13 + 4 unequal charges on the sphere S² with the Yukawa repulsion exp(−2r)/r

17 classical particles lie on the unit sphere in ℝ³: 13 of kind A with charge q = 1 and 4 of kind B with charge q = 2. A pair at chord distance r has the energy qq′ times exp(−2r)/r. Enclose the lowest total energy E₀.

Bounds are rounded outwards (lower ones down, upper ones up). Unless stated otherwise, gaps come from the printed bounds.

Write exp(−2r)/r as f(t), with t = x·y = 1 − r²/2. The zonal polynomials of S² are P₁ = t, P₂ = (3t² − 1)/2, P₃ = (5t³ − 3t)/2, P₄ = (35t⁴ − 30t² + 3)/8, … By the addition theorem, Σ_ij z_i z_j P_k(t_ij) ≥ 0 for any weights z.

First take z = q. Then any h = Σ c_k P_k ≤ f with c₁, c₂, … ≥ 0 gives E₀ ≥ [441c₀ − 29h(1)]/2, as Σq = 21 and Σq² = 29. That is the Delsarte–Yudin problem for M = 441/29 ≈ 15.207 equal particles. If their low multipoles vanished, a particle's partners would have Σ t^j = M⟨t^j⟩ − 1, with the uniform average ⟨t^j⟩, that is −1, 4.069, −1, 2.0414, −1, 1.1724, … The best h of degree m touches f at the nodes t of their Gauss or Radau rule, with weights w, and proves 14.5 Σ w f. The table uses the unrounded t and w.
m | t (w) | f(t) | lower bound
1 | −0.070 (14.21) | 0.03663 | 7.54
2 | −1 (3.49), 0.232 (10.72) | 0.009158, 0.06771 | 10.98
3 | −0.620 (6.85), 0.442 (7.36) | 0.01518, 0.1143 | 13.70
4 | −1 (1.46), −0.383 (6.85), 0.522 (5.9) | 0.009158, 0.02160, 0.1448 | 14.725
5 | −0.832 (3.19), −0.208 (5.85), 0.557 (5.16) | 0.01136, 0.02871, 0.1619 | 15.078

A single h touches f at the same t for all pairs, whatever their charges. Instead give pairs of the kinds a and b their own h_ab = c_ab + Σ G_k[a, b] P_k ≤ f. If the matrices G_k are positive semidefinite, each multipole term T_k = ½ Σ_ij q_i q_j G_k[a_i, a_j] P_k(t_ij) is nonnegative, and E is a constant plus Σ_pairs qq′(f − h_ab) + Σ T_k. A certificate of degree 4, checked in interval arithmetic, is
h_AA = 0.10935 + 0.2147 P₁ + 0.1838 P₂ + 0.1134 P₃ + 0.0441 P₄
h_AB = 0.10235 + 0.1874 P₁ + 0.1488 P₂ + 0.0798 P₃ + 0.0252 P₄
h_BB = 0.09435 + 0.1636 P₁ + 0.1205 P₂ + 0.0565 P₃ + 0.0144 P₄
The G_k pass an exact positivity test, with determinants 6.2×10⁻⁶, 6.5×10⁻⁶, 3.9×10⁻⁵, 0. The constant is qq′c_ab for each pair, less ½q² Σ_k G_k[a, a] for each particle:
E₀ ≥ 78 × 0.10935 + 104 × 0.10235 + 24 × 0.09435 − 6.5 × 0.556 − 8 × 0.355 = 14.9841.

Semidefinite programs give the best certificates. The middle columns are the dual optimum's nearest shell with at least 0.05 partners, as t (partners), and are uncertified.
degree | A around A | A around B | B around B | lower bound | seconds
1 | −0.034 (12) | −0.083 (13) | −0.132 (3) | 7.56 | 0.05
2 | 0.282 (9.42) | 0.214 (9.08) | 0.141 (2.72) | 11.05 | 0.08
4 | 0.599 (4.94) | 0.491 (5.19) | 0.371 (1.65) | 15.000 | 0.1
5 | 0.654 (3.81) | 0.521 (5.15) | 0.374 (1.25) | 15.496 | 0.2
7 | 0.653 (3.38) | 0.544 (5.65) | 0.414 (0.36) | 15.5825 | 0.2
12 | 0.657 (3.35) | 0.543 (5.55) | 0.409 (0.48) | 15.5932 | 0.4
20 | 0.657 (3.39) | 0.543 (5.44) | 0.41 (0.56) | 15.5933 | 0.7

The best of 800 numerical descents (point group C2v) has its nearest pairs in these ranges (up to four in a row).
pairs | t (partners) | energy of all such pairs
A around A | 0.7 to 0.64 (3.23), 0.57 (0.31), 0.15 (0.31), 0.07 to −0.03 (2.92) | 6.8678
A around B | 0.55 to 0.53 (5), −0.12 to −0.22 (5), −0.54 (1), −0.79 to −0.82 (2) | 7.6210
B around B | 0.42 (1), −0.32 (1), −0.9 (1) | 1.1285
So 15.5933 ≤ E₀ ≤ 15.6173. Relative to the upper bound, the gap is 3.5% with a single h of degree 5, and with matrices 52% at degree 1, 29% at 2, 4.0% at 4, 0.78% at 5, 0.22% at 7, 0.15% at 12 and 0.15% at 20.

From unrounded values, the last gap comes from f − h on AA pairs (43%), T₇ (10%), T₆ (9%), T₄ (9%) and other terms, each no larger (29% in all). In the degree-20 certificate, the top eigenvectors of G₁, G₂, …, times the charges, weight a B 1.68, 1.52, 1.31, 1.02, 0.62, −0.05 times as much as an A, against the charge ratio 2.